Barta's bound for the Heisenberg model on a 3×4 grid

For 12 spins 1/2, H = Σ Sᵢ·Sⱼ over 17 bonds: 1–2, 1–5, 2–3, 2–6, 3–4, 3–7, 4–8, 5–6, 5–9, 6–7, 6–10, 7–8, 7–11, 8–12, 9–10, 10–11, 11–12. Bound the lowest energy E with total Sᶻ = 0, and the step from E to the lowest energy with Sᶻ = 1.

Bounds are rounded outwards (lower ones down, upper ones up) unless marked “about”. Errors and the step's range come from the printed bounds.

Rotating the sublattice {1,3,6,8,9,11} by π about z (Marshall) makes every exchange element −1/2, so E ≥ min Hψ/ψ for any ψ > 0 on the 924 configurations with 6 spins down. By Lieb–Mattis the ground state has spin (6 − 6)/2 = 0, so E is its energy. If a counts antiparallel bonds, ψ = 1 has Hψ/ψ = 4.25 − a. As a is at most 17 and averages 17×2×6×6/(12×11) = 102/11, −12.75 ≤ E ≤ −5.022.

Take ψ = tᵃ with t = 1.28. Exchanging an antiparallel bond's spins adds −½t^(the change in a) to the diagonal energy. The worst configuration at each a:
a | configurations | down spins of the worst | Hψ/ψ
17 | 2 | {1,3,6,8,9,11} | −4.25 − ½(8t⁻³ + 2t⁻⁴ + 6t⁻⁵ + t⁻⁶) ≥ −7.517
14 | 18 | {2,3,5,8,10,11} | −2.75 − ½(8t⁻¹ + 6t⁻³) ≥ −7.306
13 | 32 | {1,4,6,7,9,11} | −2.25 − ½(3t + 4t⁻¹ + t⁻² + 5t⁻³) ≥ −7.230
12 | 48 | {1,3,6,7,8,9} | −1.75 − ½(t⁵ + t + 4t⁻¹ + t⁻² + 5t⁻³) ≥ −7.168
11 | 122 | {1,3,7,8,9,11} | −1.25 − ½(t⁶ + 2 + 8t⁻¹) ≥ −7.575
10 | 196 | {1,4,6,7,10,11} | −0.75 − ½(2t³ + 4t + 4t⁻¹) ≥ −6.970
9 | 178 | {3,5…9} | −0.25 − ½(t⁵ + t³ + 4t + 1 + 2t⁻¹) ≥ −6.858
8 | 160 | {2,3,5,6,7,8} | 0.25 − ½(2t⁵ + 4t + 2t⁻¹) ≥ −6.528
7 | 120 | {3,4,5,7,8,9} | 0.75 − ½(t⁴ + 3t³ + t² + 2t) ≥ −5.838
6 | 30 | {2,3,6,7,10,11} | 1.25 − ½(2t⁵ + 4t³) ≥ −6.381
5 | 16 | {1,2,3,5,6,7} | 1.75 − ½(t⁵ + 4t³) ≥ −4.163
3 | 2 | {1,2,5,6,9,10} | 2.75 − ½(t⁶ + 2t⁴) ≥ −2.134
So E ≥ −7.575. Raising t worsens the row a = 11, and lowering it a = 17. Numerically, those values of a hold 14% and 19% of the true state's weight.

For comparison, H is the sum of the stars of 2, 3 and 4 bonds around {1,3,6,8,9,11}, with the minima −(2 + 2)/4, −(3 + 2)/4 and −(4 + 2)/4, so E ≥ −2×1 − 3×1.25 − 1.5 = −7.25.

The eigenvector certifies −6.69169 ≤ E ≤ −6.69168. Barta's and Rayleigh's bounds, each optimized, with parameters counted after symmetry and errors relative to that upper end:
  tᵃ (1 parameter): −7.549 (13%) and −6.447 (3.7%)
  a factor per bond (6 parameters): −7.151 (6.9%) and −6.539 (2.3%)
  + pairs at distance 2 (13 parameters): −7.037 (5.2%) and −6.621 (1.1%)
  + all pairs (18 parameters, 0.1 s): −6.908 (3.2%) and −6.655 (0.55%)
Rayleigh's best t is about 1.420, and at its unrounded value Barta's bound is about −10.3.

With 5 spins down, such functions give [−6.46, −6.145]. So by them alone the singlet–triplet gap lies between −6.46 + 6.655 = 0.195 and −6.145 + 6.908 = 0.763. That sector's eigenvector certifies [−6.16978, −6.16977], and the two eigenvectors narrow the difference to [0.5219, 0.52192].